The transverse-field Ising model on a polyhedron of 10 triangles and 3 quadrilaterals, at Γ = 1.5

With Pauli matrices on 10 sites, H = C − Γ Σ Xᵢ and C = Σ J ZᵢZⱼ over 21 bonds:
J = 2 on 1–6, 2–5, 3–4, 7–8, 7–9, 7–10, 8–9, 8–10, 9–10
J = 1 on 1–2, 1–3, 2–3, 4–5, 4–6, 4–7, 4–8, 5–6, 5–8, 5–10, 6–7, 6–10
Bound the lowest energy E₀.

Bounds are rounded outwards (lower ones down, upper ones up), and the values g(b) are rounded down before they are summed. Errors come from the printed bounds.

C is least, −14, in 18 configurations, such as {3,5,6,7,8} down, which frustrates 1–2, 5–6, 5–8, 6–7, 7–8, 9–10. So −14 − 10×1.5 = −29 ≤ E₀ ≤ −15, the energy with every X = 1. Give each site half of its bonds' energy, of size at most ½Σ|J|. Xᵢ anticommutes with that, so E₀ ≥ −3×√(1.5² + 2²) − 4×√(1.5² + 3²) − 3×√(1.5² + 4²) ≥ −33.733. That ignores frustration. Sharing out only 0.25C, and bounding the rest by C's minimum, E₀ ≥ −0.75×14 − 3×√(1.5² + 0.5²) − 4×√(1.5² + 0.75²) − 3×√(1.5² + 1²) ≥ −27.360.

No off-diagonal element is positive, so E₀ ≥ min Hψ/ψ over configurations, for any ψ > 0 (Barta). Take ψ = r^(C/2) with r = 0.819. If flipping site i raises C by 2bᵢ, then Hψ/ψ = Σ g(bᵢ) with g(b) = −b/2 − 1.5×0.819ᵇ, which is at least −4.304 at b = 8, −3.453 at 6, −2.675 at 4, −2.007 at 2, −1.5 at 0, −1.237 at −2, −1.334 at −4, −1.971 at −6, −3.411 at −8. The worst configuration at each value of C:
C | configurations | down spins of the worst | Hψ/ψ
−14 | 18 | {3,5,6,7,8} | g(6) + 2g(4) + 7g(2) ≥ −22.852
−10 | 78 | {1,3,5,7} | g(8) + g(6) + g(4) + 4g(2) + 3g(−2) ≥ −22.171
−6 | 194 | {1,5,7} | g(8) + g(6) + g(4) + 2g(2) + 5g(−2) ≥ −20.631
−2 | 282 | {1,4,9} | 2g(6) + g(4) + g(2) + g(0) + 3g(−2) + 2g(−4) ≥ −19.467
2 | 222 | {1,4,5} | 3g(4) + 3g(2) + g(−4) + 3g(−6) ≥ −21.293
6 | 108 | {1,2,4} | g(6) + g(4) + 2g(2) + 2g(0) + 3g(−6) + g(−8) ≥ −22.466
10 | 54 | {1,4} | g(6) + g(4) + g(2) + g(0) + g(−2) + g(−4) + 3g(−6) + g(−8) ≥ −21.53
14 | 36 | {1,3,4} | 2g(2) + 2g(0) + g(−2) + g(−4) + 3g(−6) + g(−8) ≥ −18.909
18 | 24 | {1,2} | 2g(2) + g(0) + 2g(−2) + 2g(−6) + 3g(−8) ≥ −22.163
22 | 6 | {1} | g(4) + 3g(−2) + 3g(−6) + 3g(−8) ≥ −22.532
30 | 2 | {} | 3g(−4) + 4g(−6) + 3g(−8) ≥ −22.119
So Barta's bound is E₀ ≥ −22.852.

The eigenvector certifies −20.45917 ≤ E₀ ≤ −20.45916. It has mean X ≈ 0.72, and weight ≈ 0.34 on the 18 minima of C. Optimized Barta and Rayleigh bounds, with sizes counted after symmetry, and errors from that upper end relative to the 5.45916 that it gains below −15:
  log ψ ∝ C (1 parameter): −22.822 (43%) and −20.193 (4.9%)
  a weight per bond (6 parameters): −21.944 (27%) and −20.276 (3.4%)
  + ZᵢZⱼ at distance 2 (10 parameters): −21.235 (14%) and −20.423 (0.66%)
  + all ZᵢZⱼ (12 parameters): −21.046 (11%) and −20.437 (0.41%)
  + any function of each bᵢ (23 parameters): −20.632 (3.2%) and −20.4541 (0.093%)
Minimizing ⟨H⟩ subject only to ⟨O†O⟩ ≥ 0 needs no enumeration. It gives −21.285 (15%; 40 moments) with O spanned by 1 and single Paulis, −21.260 (15%; 102 moments) with bond ZZ too and −20.510 (0.93%; 667 moments, 0.7 s) with all bond strings.

The two simple lower bounds at other fields, each retuned, with wC shared out among the sites and the rest bounded by C's minimum:
Γ | w | anticommutation ≥ | r | Barta ≥ | E₀ ≤
0.25 | 0.05 | −16.24 | 0.65 | −14.85 | −14.22
1 | 0.15 | −22.92 | 0.778 | −19.21 | −17.19
3 | 0.5 | −40.72 | 0.8813 | −35.34 | −33.08
10 | 1 | −104.67 | 0.955 | −102.20 | −101.07